Counting the bound states of a sech-type well in two-dimensional hyperbolic space

(a) A particle in two-dimensional hyperbolic space of curvature −1 has H = −∇² + V with V = −4 sech⁶r (ħ²/2m = 1), where r is the distance from a fixed point. How many levels E₀ < E₁ < … lie below the continuum among radial states? Also enclose the highest of them.
(b) As in (a), with V = −8 sech⁶r.

Bounds are rounded outwards (lower ones down, upper ones up). Gaps and percentages come from the rounded numbers as printed.

(a) All levels below are those among radial states. Here ∇²ψ = ψ″ + ψ′ coth r, with weight sinh r. Put y = sech²r ∈ (0, 1], so that y′ = −2y tanh r, tanh²r = 1 − y and V = −4y³. The continuum starts at 1/4, which is also the min–max value of any level that doesn't exist.

The Pöschl–Teller potential V₀ = −6y has levels eₙ = 1/4 − (3/2 − 2n)² for n < 3/4, and a continuum from 1/4. Since
  V − V₀ = 6y − 4y³ = y(1 − y)(4 + 4y) + 2y ≥ 0
min–max gives E₁ ≥ 1/4. So there is at most one level among radial states.

Take ψ = (1 + 3y/4)φ with φ = (sech r)^(9/10), so that ψ′/φ = (−9/10 − 87y/40) tanh r. Averaging over the normalized φ², ⟨yⁿ⁺¹⟩/⟨yⁿ⟩ = (5n + 2)/(5n + 7), so ⟨y⟩ = 2/7, ⟨y²⟩ = 1/6, ⟨y³⟩ = 2/17, ⟨y⁴⟩ = 1/11 and ⟨y⁵⟩ = 2/27. Then
  norm = ⟨1 + 3y/2 + 9y²/16⟩ = 1 + 3/7 + 3/32 = 341/224
  kinetic = ⟨81/100 + 621y/200 + 261y²/320 − 7569y³/1600⟩ = 81/100 + 621/700 + 87/640 − 7569/13600 = 97221/76160
  potential = ⟨−4y³ − 6y⁴ − 9y⁵/4⟩ = −8/17 − 6/11 − 1/6 = −1327/1122
and E₀ ≤ (97221/76160 − 1327/1122)/(341/224) < 0.0617. That is below 1/4, so the count among radial states is exactly one.

For real W(r), integrating ‖ψ′ + Wψ‖² by parts gives H = A†A + U, with A = d/dr + W and U = V + div W − W², where div W = W′ + W coth r. As A†A ≥ 0, E₀ ≥ inf U, and a number lies under U if the difference can be written with no negative term. With W = (a + by) tanh r, U = a − a² + (a² − 2ab + a − b)y + (2ab − b² + 3b)y² + (b² − 4)y³, and inf U is largest near a = 0.858 and b = 1.12. For W = (4/5 + 6y/5) tanh r,
  div W = 4/5 − 2y/5 + 18y²/5 and W² = 16/25 + 32y/25 − 12y²/25 − 36y³/25
  U = 4/25 − 42y/25 + 102y²/25 − 64y³/25
  U + 3/50 = 11/50 − 42y/25 + 102y²/25 − 64y³/25 = (64/25)(y − 1/4)²(1 − y) + (6/25)(y − 1/2)² ≥ 0
so E₀ ≥ −3/50 = −0.06.

So −0.0600 ≤ E₀ ≤ 0.0617, a gap of 64% of its binding energy (0.191). Numerically (uncertified) E₀ ≈ 0.05940. On the same scale the lower bound misses it by 63%, and the upper by 1.2%.

(b) Put y = sech²r ∈ (0, 1], so that y′ = −2y tanh r, tanh²r = 1 − y and V = −8y³.

The Pöschl–Teller potential V₀ = −35y/4 has levels eₙ = 1/4 − (2 − 2n)² for n < 1, and a continuum from 1/4. Since
  V − V₀ = 35y/4 − 8y³ = y(1 − y)(8 + 8y) + 3y/4 ≥ 0
min–max gives E₁ ≥ 1/4. So there is at most one level among radial states.

Take ψ = (1 + 2y)φ with φ = (sech r)^(3/2), so that ψ′/φ = (−3/2 − 7y) tanh r. Averaging over the normalized φ², ⟨yⁿ⁺¹⟩/⟨yⁿ⟩ = (n + 1)/(n + 2), so ⟨y⟩ = 1/2, ⟨y²⟩ = 1/3, ⟨y³⟩ = 1/4, ⟨y⁴⟩ = 1/5 and ⟨y⁵⟩ = 1/6. Then
  norm = ⟨1 + 4y + 4y²⟩ = 1 + 2 + 4/3 = 13/3
  kinetic = ⟨9/4 + 75y/4 + 28y² − 49y³⟩ = 9/4 + 75/8 + 28/3 − 49/4 = 209/24
  potential = ⟨−8y³ − 32y⁴ − 32y⁵⟩ = −2 − 32/5 − 16/3 = −206/15
and E₀ ≤ (209/24 − 206/15)/(13/3) = −603/520 < −1.159. That is below 1/4, so the count among radial states is exactly one.

With W = (a + by) tanh r, U = a − a² + (a² − 2ab + a − b)y + (2ab − b² + 3b)y² + (b² − 8)y³, and inf U is largest near a = 1.32 and b = 2.05. For W = (41/30 + 2y) tanh r,
  div W = 41/30 − 19y/30 + 6y² and W² = 1681/900 + 3239y/900 − 22y²/15 − 4y³
  U = −451/900 − 3809y/900 + 112y²/15 − 4y³
  U + 19/15 = 689/900 − 3809y/900 + 112y²/15 − 4y³ = (1 − y)[4(y − 13/30)² + 13/900] ≥ 0
so E₀ ≥ −19/15 > −1.267.

So −1.267 ≤ E₀ ≤ −1.159, a gap of 7.6% of its binding energy (1.42). Numerically (uncertified) E₀ ≈ −1.1694. On the same scale the lower bound misses it by 6.9%, and the upper by 0.73%.